A sum of squares for the XYZ model on an open chain of four sites

Each site has a spin ½ with Pauli matrices X, Y, Z, and a string is a product of these. Enclose the lowest eigenvalue E₀ of
  H = −4X₁X₂ − 2X₂X₃ − 4X₃X₄ − 2Y₁Y₂ − 3Y₂Y₃ − 2Y₃Y₄ + 2Z₁Z₂ + 2Z₂Z₃ + 2Z₃Z₄

Bounds are rounded outwards (lower ones down, upper ones up). Unless stated otherwise, percentages come from the rounded numbers as printed.

Giving each term its own lowest eigenvalue, E₀ ≥ −23. The aim is to write the energy as a constant plus squares A†A, whose means cannot be negative. H is unchanged by the site permutation (1 4)(2 3). Average the ground state over the group that this generates, and write ≃ between operators that then have equal means. Then H ≃ −8X₁X₂ − 2X₂X₃ − 4Y₁Y₂ − 3Y₂Y₃ + 4Z₁Z₂ + 2Z₂Z₃. In A†A, two strings with real coefficients leave a cross term only if they commute, and a relative factor i reverses that. Take
  A₁ = 8 − 7X₃X₄ + 2Z₂Z₃ − Y₂Y₄
    A₁² = 118 − 112X₃X₄ + 32Z₂Z₃ − 16Y₂Y₄ ≃ 118 − 112X₁X₂ + 32Z₂Z₃ − 16Y₁Y₃
  A₂ = 2 − 9X₂X₃ − 3Z₂Z₃ + 4iX₂Y₃Z₄ + 4iX₂Z₃Y₄
    A₂†A₂ = 126 − 36X₂X₃ − 12Z₂Z₃ − 54Y₂Y₃ + 72Z₃Z₄ − 72Y₃Y₄ + 24Y₂Y₄ + 32X₃X₄ ≃ 126 − 36X₂X₃ − 12Z₂Z₃ − 54Y₂Y₃ + 72Z₁Z₂ − 72Y₁Y₂ + 24Y₁Y₃ + 32X₁X₂
Let W = 3A₁² + 2A₂†A₂, and compare it with the energy term by term:
operator | coefficient in W | in 36H
X₁X₂ | 3·(−112) + 2·32 = −272 | −288
X₂X₃ | 2·(−36) = −72 | −72
Y₁Y₂ | 2·(−72) = −144 | −144
Y₂Y₃ | 2·(−54) = −108 | −108
Z₁Z₂ | 2·72 = 144 | 144
Z₂Z₃ | 3·32 + 2·(−12) = 72 | 72
Y₁Y₃ | 3·(−16) + 2·24 = 0 | 0
1 | 3·118 + 2·126 = 606 | 0
So 36H ≃ W − 606 − 16X₁X₂. As ⟨W⟩ ≥ 0 and no string's mean exceeds 1 in size, E₀ ≥ (−606 − 16)/36 = −311/18 ≥ −17.2778.

For an upper bound, start from the state with X₁X₂ = X₃X₄ = Y₃Y₄ = 1, Z₁Z₂ = −1. With c = cos θ and s = sin θ, U = exp(iθG/2) has U†PU = cP + i·sPG if P anticommutes with G. Apply U in turn for
  G = X₁Z₂Y₃, c₁ = 24/25, s₁ = −7/25
  G = X₂Z₃Y₄, c₂ = 24/25, s₂ = 7/25
  G = Z₂X₃Y₄, c₃ = 40/41, s₃ = 9/41
Only products of the fixed strings have nonzero means in the starting state, so ⟨X₁X₂⟩ = ⟨X₃X₄⟩ = c₁c₃ = 192/205, ⟨X₂X₃⟩ = s₂c₃ − s₁c₂s₃ = 8512/25625, ⟨Y₁Y₂⟩ = ⟨Y₃Y₄⟩ = c₂c₃ + s₁s₂s₃ = 23559/25625, ⟨Y₂Y₃⟩ = −s₁ = 7/25, ⟨Z₁Z₂⟩ = ⟨Z₃Z₄⟩ = −c₁c₂ = −576/625, ⟨Z₂Z₃⟩ = s₁s₂c₃ − c₂s₃ = −1472/5125. This gives ⟨H⟩ = −4·(192/205) − 2·(8512/25625) − 4·(192/205) − 2·(23559/25625) − 3·(7/25) − 2·(23559/25625) + 2·(−576/625) + 2·(−1472/5125) + 2·(−576/625) ≤ −16.9353.

Hence −17.2778 ≤ E₀ ≤ −16.9353, a gap of 2.0% of the trial energy's depth below the spectrum's mean (at 0). Numerically (uncertified) E₀ ≈ −16.9525, so the lower bound has 95% of the slack. Of the unrounded lower bound's slack in the ground state, in shares rounded to add up, the squares in turn hold 27%, 65%, and the leftover terms 8%.